A nuclear rotor with two frozen quasiparticles at spin 13: bounds from sums of squares

A rigid core with rotational constants a_k = 3, 2, 5 carries a fixed angular momentum j = (11/2, 0, 9/2). Its energy is Σ a_k (S_k − j_k)², less the constant 192. On the 27 states of S = 13, with [S_x, S_y] = iS_z,
H = 3 S_x² + 2 S_y² + 5 S_z² − 33 S_x − 45 S_z.
Bound the lowest eigenvalue E.

Bounds are rounded outwards (lower ones down, upper ones up). Gaps come from the printed numbers, unless stated otherwise.

A coherent state along the unit vector n has ⟨S_x²⟩ = 162.5 n_x² + 6.5, so ⟨H⟩ = 487.5 n_x² + 325 n_y² + 812.5 n_z² − 429 n_x − 585 n_z + 65. At n = (√0.7399, 0, 0.51), E ≤ −30.33. At the unrounded minimum the curvatures of ⟨H⟩/S are 13.35 and 75.38, so harmonic fluctuations would lower its −30.333 by (√75.38 − √13.35)²/4, to −36.654 (uncertified). With m the projection on the unrounded best n, the states m = 12 and 11 lie 44.4 and 89.3 above m = 13, and |⟨13|H|11⟩| ≈ 22.4. Mixing m ≥ 11 gives E ≤ −35.662, m ≥ 9 gives E ≤ −36.511, m ≥ 5 gives E ≤ −36.668 and m ≥ −3 gives E ≤ −36.671.

Berezin–Lieb. H is an integral over coherent-state projectors, which resolve the identity, of a function found by S_x → 14 n_x and S_x² → 14·14.5 n_x² − 7. So E is at least that function's minimum on the sphere. The function is 609 n_x² + 406 n_y² + 1015 n_z² − 462 n_x − 630 n_z − 70. Adding −345.1 (n² − 1) and completing squares, E ≥ −70 + 345.1 − 231²/263.9 − 315²/669.9 ≥ −75.23.

Real squares. Adding −1.6 times the Casimir S_x² + S_y² + S_z² = 182 gives H − 291.2 = 1.4 S_x² + 0.4 S_y² + 3.4 S_z² − 33 S_x − 45 S_z. Completing each square, E ≥ 291.2 − 16.5²/1.4 − 22.5²/3.4 ≥ −52.17. Equality would need the sharp values S_x ≈ 11.8, S_y = 0 and S_z ≈ 6.62, against ΔS_y ΔS_z ≥ |⟨S_x⟩|/2 ≈ 5.9.

Complex squares are positive too, and bring in the commutators:
A = 1.44 S_x + 0.28 iS_y − 15.925, A†A = 2.0736 S_x² + 0.0784 S_y² − 45.864 S_x − 0.4032 S_z + 253.605625,
B = 3.44 S_z − 1.15 iS_y − 22.36, B†B = 1.3225 S_y² + 11.8336 S_z² − 3.956 S_x − 153.8368 S_z + 499.9696.
With −1.56 times the Casimir,
H − 283.92 = 1.44 S_x² + 0.44 S_y² + 3.44 S_z² − 33 S_x − 45 S_z = A†A/1.44 + B†B/3.44 + r S_y² − 15.925²/1.44 − 22.36²/3.44,
where r = 0.44 − 0.28²/1.44 − 1.15²/3.44 ≈ 0.0011 > 0. So E ≥ 283.92 − 15.925²/1.44 − 22.36²/3.44 ≥ −37.54.

Diagonalization gives E ≤ −36.67173, which is about 6.34 below the best coherent state's −30.333. Gaps are shares of that 6.34. The ground state's unrounded moments give ⟨A†A/1.44⟩ ≈ 0.61, ⟨B†B/3.44⟩ ≈ 0.24 and ⟨r S_y²⟩ ≈ 0.016. The best sums of squares of polynomials of degree d in the spin give these bounds, beside the (uncertified) moments of their dual solutions. Each row has its own certificate, which isn't printed, so d = 1 can beat the rounded squares above.
d | operators | E ≥ | gap | ⟨S_x²⟩ | ⟨S_y²⟩ | ⟨S_z²⟩ | ⟨S_x⟩ | ⟨S_z⟩ | time
1 | 4 | −37.51124 | 13% | 121.72 | 16.36 | 43.92 | 11.00 | 6.49 | 30 ms
2 | 9 | −36.67179 | 0.00095% | 123.22 | 14.37 | 44.41 | 11.05 | 6.50 | 70 ms
exact | – | −36.67174 | – | 123.23 | 14.37 | 44.41 | 11.05 | 6.50 | –

For other spins, with the linear terms multiplied by S/13, the energy, that scale and each method's gap are below. The row S = 13 uses the figures above, and the others unrounded ones.
S | E ≤ | scale | Berezin–Lieb | real squares | d = 1 | d = 2
3 | 4.73 | 1.10 | 872% | 328% | 59% | ≤0.01%
13/2 | 0.04 | 2.90 | 680% | 269% | 26% | ≤0.01%
13 | −36.67 | 6.34 | 608% | 244% | 13% | 0.00095%
26 | −218.97 | 13.3 | 572% | 231% | 6.7% | ≤0.01%
52 | −1018.79 | 27.4 | 553% | 224% | 3.4% | ≤0.01%